Uncertainty principles compared for a three-term power-law potential in four dimensions

(a) A particle in four dimensions has H = −∇² + V with V = r²/2 + 4r − 6/r (ħ²/2m = 1). E₀ is its lowest energy. Find which inequalities for the kinetic energy T bound E₀, and how well.
(b) E₀ is its lowest energy with angular momentum ℓ = 2. The rest is as in (a).

Bounds are rounded outwards (lower ones down, upper ones up). Gaps and percentages come from the rounded numbers as printed.

(a) The ground state has no node, so work among radial states. Here ∇²ψ = ψ″ + 3ψ′/r, with weight r³.

The radial field r^q has divergence (q + 3)r^(q − 1), so Cauchy–Schwarz gives 4T⟨r^(2q)⟩ ≥ (q + 3)²⟨r^(q − 1)⟩². The power means ⟨r^k⟩^(1/k) grow with k.

Hardy, q = −1. T ≥ ⟨1/r²⟩, so H ≥ U = r²/2 + 4r − 6/r + 1/r², and
  r²(U + 23/3) = r⁴/2 + 4r³ + 23r²/3 − 6r + 1 = (1/2)(r² + 4r − 4/3)² + (r − 1/3)² ≥ 0
gives E₀ ≥ −23/3 > −7.67.

Coulomb, q = 0. With s = 1/⟨1/r⟩, T ≥ 9/(4s²), while ⟨r²⟩ ≥ s², ⟨r⟩ ≥ s and ⟨1/r⟩ = 1/s. So ⟨H⟩ ≥ F = s²/2 + 4s − 6/s + 9/(4s²), and
  s²(F + 6/5) = s⁴/2 + 4s³ + 6s²/5 − 6s + 9/4 = (s − 3/5)²(s²/2 + 23s/5 + 853/150) + (64/75)(s − 39/80)² ≥ 0
gives E₀ ≥ −6/5 = −1.2.

Heisenberg, q = 1. With s = √⟨r²⟩, T ≥ 4/s². But ⟨r⟩ ≤ s and ⟨1/r⟩ ≥ 1/s point the wrong way for 4r and −6/r, so the minimum of s²/2 + 4s − 6/s + 4/s², about 2.238, is not shown to be a bound. Numerically it lies above E₀.

Sharing T. A share α holds off the attraction, as αT − 6⟨1/r⟩ ≥ −4/α by q = 0, and the rest uses q = 1/2, with s = ⟨r⟩ and T ≥ 49/(16s²). The best share is near 0.77. For α = 3/4 the rest is at least F = s²/2 + 4s + 49/(64s²), and
  s²(F − 23/5) = s⁴/2 + 4s³ − 23s²/5 + 49/64 = (s − 7/10)²(s²/2 + 47s/10 + 131/200) + (27/25)(s − 77/120)² ≥ 0
gives E₀ ≥ −16/3 + 23/5 = −11/15 > −0.74.

Upper bound. The mean energy of any trial state is at least E₀. The state ψ = e^(−ar) has ⟨rⁿ⁺¹⟩/⟨rⁿ⟩ = (n + 4)/(2a), and kinetic energy a². So ⟨H⟩ = a² + 5/(2a²) + 8/a − 4a, which has a minimum near a = 2.68, and a = 8/3 gives E₀ ≤ 64/9 + 45/128 + 3 − 32/3 = −235/1152 < −0.20.

A more flexible state does better. Take ψ = (1 + 7r/4)φ with φ = e^(−7r/2), so that ψ′/φ = −49r/8 − 7/4. Averaging over the normalized φ², ⟨rⁿ⁺¹⟩/⟨rⁿ⟩ = (n + 4)/7, so ⟨1/r⟩ = 7/3, ⟨r⟩ = 4/7, ⟨r²⟩ = 20/49, ⟨r³⟩ = 120/343 and ⟨r⁴⟩ = 120/343. Then
  norm = ⟨49r²/16 + 7r/2 + 1⟩ = 5/4 + 2 + 1 = 17/4
  kinetic = ⟨2401r²/64 + 343r/16 + 49/16⟩ = 245/16 + 49/4 + 49/16 = 245/8
  potential = ⟨49r⁴/32 + 14r³ + 29r²/2 − 115r/8 − 21 − 6/r⟩ = 15/28 + 240/49 + 290/49 − 115/14 − 21 − 14 = −6245/196
and E₀ ≤ (245/8 − 6245/196)/(17/4) = −485/1666 < −0.29.

So −0.74 ≤ E₀ ≤ −0.29, a gap of 6.4% of the kinetic energy (7.04). Numerically (uncertified) E₀ ≈ −0.305. On the same scale the lower bounds −7.67, −1.20 and −0.74 miss it by 105%, 13% and 6.2%, and the upper bounds −0.20 and −0.29 by 1.5% and 0.21%.

(b) Writing ψ = r²Yf(r), with Y a spherical harmonic, makes f a radial function in 8 dimensions, with ∇²f = f″ + 7f′/r and weight r⁷.

The radial field r^q has divergence (q + 7)r^(q − 1), so Cauchy–Schwarz gives 4T⟨r^(2q)⟩ ≥ (q + 7)²⟨r^(q − 1)⟩².

Hardy, q = −1. T ≥ 9⟨1/r²⟩, so H ≥ U = r²/2 + 4r − 6/r + 9/r², and
  r²(U − 337/50) = r⁴/2 + 4r³ − 337r²/50 − 6r + 9 = (r − 5/4)²(r²/2 + 21r/4 + 639/800) + (961/200)(r − 315/248)² ≥ 0
gives E₀ ≥ 337/50 = 6.74.

Coulomb, q = 0. With s = 1/⟨1/r⟩, T ≥ 49/(4s²), while ⟨r²⟩ ≥ s², ⟨r⟩ ≥ s and ⟨1/r⟩ = 1/s. So ⟨H⟩ ≥ F = s²/2 + 4s − 6/s + 49/(4s²), and
  s²(F − 17/2) = s⁴/2 + 4s³ − 17s²/2 − 6s + 49/4 = s(s − 7/5)²(s/2 + 27/5) + (141/25)(s − 691/470)² + 1733/29375 ≥ 0
gives E₀ ≥ 17/2 = 8.5.

Heisenberg, q = 1. With s = √⟨r²⟩, T ≥ 16/s². But ⟨r⟩ ≤ s and ⟨1/r⟩ ≥ 1/s point the wrong way for 4r and −6/r, so the minimum of s²/2 + 4s − 6/s + 16/s², about 10.18, is not shown to be a bound. Numerically it lies above E₀.

Sharing T. A share α holds off the attraction, as αT − 6⟨1/r⟩ ≥ −36/(49α) by q = 0, and the rest uses q = 1/2, with s = ⟨r⟩ and T ≥ 225/(16s²). The best share is near 0.34. For α = 1/3 the rest is at least F = s²/2 + 4s + 75/(8s²), and
  s²(F − 45/4) = s⁴/2 + 4s³ − 45s²/4 + 75/8 = (s − 3/2)²(s²/2 + 11s/2 + 33/8) + 3/32 ≥ 0
gives E₀ ≥ −108/49 + 45/4 = 1773/196 > 9.04.

Upper bound. The state f = e^(−a²r²/2) has ⟨rⁿ⁺²⟩/⟨rⁿ⟩ = (n + 8)/(2a²) and ⟨r⟩ = 35√π/(32a), and kinetic energy 4a². So ⟨H⟩ = 4a² + 2/a² + 35√π/(8a) − 15√π·a/8, which has a minimum near a = 1.27, and a = 5/4 gives E₀ ≤ 25/4 + 32/25 + 7√π/2 − 75√π/32 < 9.58.

So 9.04 ≤ E₀ ≤ 9.58, a gap of 8.4% of the kinetic energy (6.45). Numerically (uncertified) E₀ ≈ 9.511. On the same scale the lower bounds 6.74, 8.50 and 9.04 miss it by 43%, 16% and 7.3%, and the upper by 1.1%.